A band-filling lower bound for the Kondo lattice model on the kagome lattice at n = 1

Spin-½ electrons move on an infinite two-dimensional lattice with sites A, B and C in each cell. Each site i also has a localized spin ½, labelled i′. Each cell's bonds, with the far end's cell offset in brackets, are A–B, A–C, B–C, B–A(1,0), C–A(0,1), B–C(1,−1). Each site has four bonds.

  H = −Σ_bonds t T_ij + Σ_sites J_K S_i·S_i′,

with T_ij = Σ_σ (c†_iσ c_jσ + h.c.), n_i = n_i↑ + n_i↓ and S_i the spin at i. Here t = 1 and J_K = 0.5. There is n = 1 electron per site, and e is the ground-state energy per site. How well does Pauli's principle for composite fermions bound e?

Bounds are rounded outwards (lower ones down, upper ones up). Gaps and percentages come from the printed numbers.

All sites are equivalent, so a ground state averaged over lattice symmetries and spin rotations has ⟨n_iσ⟩ = 1/2. Let F_i = (S_i′·σ)c_i, with σ the Pauli matrices, and y = S_i·S_i′. Summed over spin, c†F = 2y and F†F = (3/4)n_i − 2y. The mean anticommutators are 1 for c and 3/4 − 2⟨y⟩ for F, with no cross term, and ⟨y⟩ ≥ −3/4 makes the latter at most 9/4. For any μ and λ, H − (μ − 3λ/4)N is a quadratic form in (c, F), and each level ε of the hopping matrix gives it the block [[ε − μ, 0.125 + λ/2], [0.125 + λ/2, λ]]. Since 0 ≤ A†A ≤ {A, A†} for any sum A of these operators, the matching block of occupations lies between 0 and diag(1, 9/4). Its least energy f is the sum of the negative eigenvalues of that diagonal matrix times the form's block. They solve E² − τE + D = 0, with τ the product's trace and D its determinant. With both spins,
  e ≥ μ − 0.75λ + 2 avg f(ε),
where avg is the mean over the levels.

At wave vector k the levels solve ε³ − (6 + 2 cos k₁ + 2 cos k₂ + 2 cos(k₁ − k₂))ε + 4 + 4 cos k₁ + 4 cos k₂ + 4 cos(k₁ − k₂) = 0. Let w sum the products of t over the walks of j steps from A to each site. By j:
    1: 1 on B(−1,0), C(0,−1), B, C. Σw² = 4.
    2: 4 on A; 1 on A(−1,0), B(−1,0), C(−1,0), B(−1,1), A(0,−1), B(0,−1), C(0,−1), B, C, A(0,1), C(1,−1), A(1,0). Σw² = 28.
    3: 7 on 4 sites; 4 on A; 2 on 10 sites; 1 on 12 sites. Σw² = 264.
    4: 28 on A; 15 on 4 sites; 12 on 4 sites; 11 on 4 sites; 6 on A(−1,1), A(1,−1); 4 on 8 sites; 3 on 4 sites; 2 on A(−1,−1), A(1,1); 1 on 16 sites. Σw² = 3004.
    5: 66 on 4 sites; 60 on A; 36 on 4 sites; 34 on 4 sites; 32 on A(−1,1), A(1,−1); 20 on 8 sites; 17 on 4 sites; 8 on A(−1,−1), A(1,1); 6 on 4 sites; 5 on 8 sites; 4 on 4 sites; 2 on 10 sites; 1 on 12 sites. Σw² = 37824.
    6: 264 on A; 196 on 4 sites; 152 on 4 sites; 139 on 4 sites; 112 on A(−1,1), A(1,−1); 79 on 8 sites; 63 on 4 sites; 44 on A(−1,−1), A(1,1); 32 on 4 sites; 29 on 8 sites; 24 on 4 sites; 12 on A(−2,2), A(2,−2); 11 on 8 sites; 7 on 8 sites; 5 on 4 sites; 3 on 4 sites; 2 on 8 sites; 1 on 16 sites. Σw² = 502784.
The moment M_j = avg ε^j is (−1)^j w at the start, and M_2j = Σw². These and longer walks give M_1 = 0, M_2 = 4, M_3 = −4, M_4 = 28, M_5 = −60, M_6 = 264, M_7 = −784 and M_8 = 3004.

A site's |t| add up to 4, so x = ε/4 lies in [−1, 1], and any polynomial p(x) ≤ f there gives a bound. It suffices that p ≤ 0, p ≤ τ and p² − τp + D ≥ 0, which exact root isolation confirms. The mean of x^j is M_j/4^j, shown rounded where it is long.
  μ = 0, λ = 0: τ = ε, D = −9/256, p = −1.967x² + 2x − 0.526, and 0 + 2(−0.526 − 1.967 × 0.25) gives e ≥ −2.0355.
  μ = 0.9, λ = 0: τ = ε − 0.9, D = −9/256, p = −0.98x⁴ − 2.218x³ − 1.747x² + 3.427x − 0.984, and 0.9 + 2(−0.984 − 1.747 × 0.25 − 2.218 × (−0.0625) − 0.98 × 0.10938) gives e ≥ −1.8787.
  μ = 0.8, λ = 0: τ = ε − 0.8, D = −9/256, p = 1.041x⁶ + 1.874x⁵ − 0.425x⁴ − 2.847x³ − 2.141x² + 3.371x − 0.885, and 0.8 + 2(−0.885 − 2.141 × 0.25 − 2.847 × (−0.0625) − 0.425 × 0.10938 + 1.874 × (−15/256) + 1.041 × 33/512) gives e ≥ −1.8631.
For the last, with each entry rounded from its exact value:
ε | τ | D | roots | f | p
−4 | −4.800 | −0.035 | −4.807, 0.007 | −4.807 | −4.808
−3 | −3.800 | −0.035 | −3.809, 0.009 | −3.809 | −3.810
−2 | −2.800 | −0.035 | −2.813, 0.013 | −2.813 | −2.819
−1 | −1.800 | −0.035 | −1.819, 0.019 | −1.819 | −1.820
0 | −0.800 | −0.035 | −0.842, 0.042 | −0.842 | −0.885
1 | 0.200 | −0.035 | −0.113, 0.313 | −0.113 | −0.220
2 | 1.200 | −0.035 | −0.029, 1.229 | −0.029 | −0.042
3 | 2.200 | −0.035 | −0.016, 2.216 | −0.016 | −0.267
4 | 3.200 | −0.035 | −0.011, 3.211 | −0.011 | −0.012

Upper bounds come from trial states. Uncorrelated sites, filled at random so as to minimize just the on-site terms, have energy −0.375. A Fermi sea among frozen local spins (a net spin of 0.08 per site) gives e ≤ −1.7321. Separate strips holding 5/6 of the bonds, in matrix-product states of bond dimension 50, give e ≤ −1.5599. A gap is the distance from a lower bound to −1.7321, relative to the energy −0.375 + 1.7321 = 1.3571 gained over the uncorrelated sites.

Higher degrees use longer walks:
highest degree allowed | μ | λ | lower bound | gap | seconds
2 | 0 | 0 | −2.0355 | 22% | 0.2
4 | 0.9 | 0 | −1.8787 | 11% | 0.2
6 | 0.8 | 0 | −1.8631 | 9.7% | 0.2
8 | 0.47 | 0.01 | −1.8028 | 5.2% | 0.3
12 | 0.53 | 0.01 | −1.7947 | 4.6% | 0.5
16 | 0.47 | 0.01 | −1.7907 | 4.3% | 0.4
24 | 0.49 | 0.01 | −1.7894 | 4.2% | 1

Bounding the two parts of H separately gives −1.7350 for the free band (at degree 24) and −0.375 for the on-site term, or −2.1100 together, a gap of 28%. The table's last row closes 85% of that. With λ = 0, which leaves out the identity for F†F, degree 24 gives −1.7995 in place of −1.7894.

Anderson's bound instead spreads one cell of H − μN over equivalent terms of an operator h on the sites A00 B00 C00 A01, numbered from 1, and takes its lowest level over all particle numbers. Sites are named by position, so B10 is site B of cell (1,0). The best weights, at μ = 1.55, round to
  h = −1.68 T_12 − 3.98(T_13 + T_23)/2 − 0.34 T_34 + 0.48(S_1·S_1′ + S_2·S_2′)/2 + 0.96 S_3·S_3′ + 0.06 S_4·S_4′ − 3.13(n_1 + n_2)/2 − 1.57 n_3 + 0.05 n_4.
With 0, 1, 2, … electrons the lowest levels are about 0.00, −5.64, −10.72, −10.935, −10.938, −10.927, −10.70, −10.39, −9.30. The proved minimum gives e ≥ [−10.9383 + 1.55 × 3]/3 = −2.0961. A separate certificate, not shown, has less rounded coefficients, and its own minimum over all particle numbers gives −2.0956.
Below, n varies, and new upper bounds are from mean-field states.
n | separate parts | degree 24 | cluster | upper bound
1/4 | −0.9403 | −0.8665 | −1.0503 | −0.8447
1/2 | −1.6252 | −1.4708 | −2.0048 | −1.4339
3/4 | −2.0427 | −1.7983 | −2.2078 | −1.7589
1 | −2.1100 | −1.7894 | −2.0956 | −1.7321
The cluster never beats the degree-24 bound here.

Result: −1.7894 ≤ e ≤ −1.7321, a gap of 4.2%. The lower bound comes from band filling at degree 24, by a separate certificate that is not shown.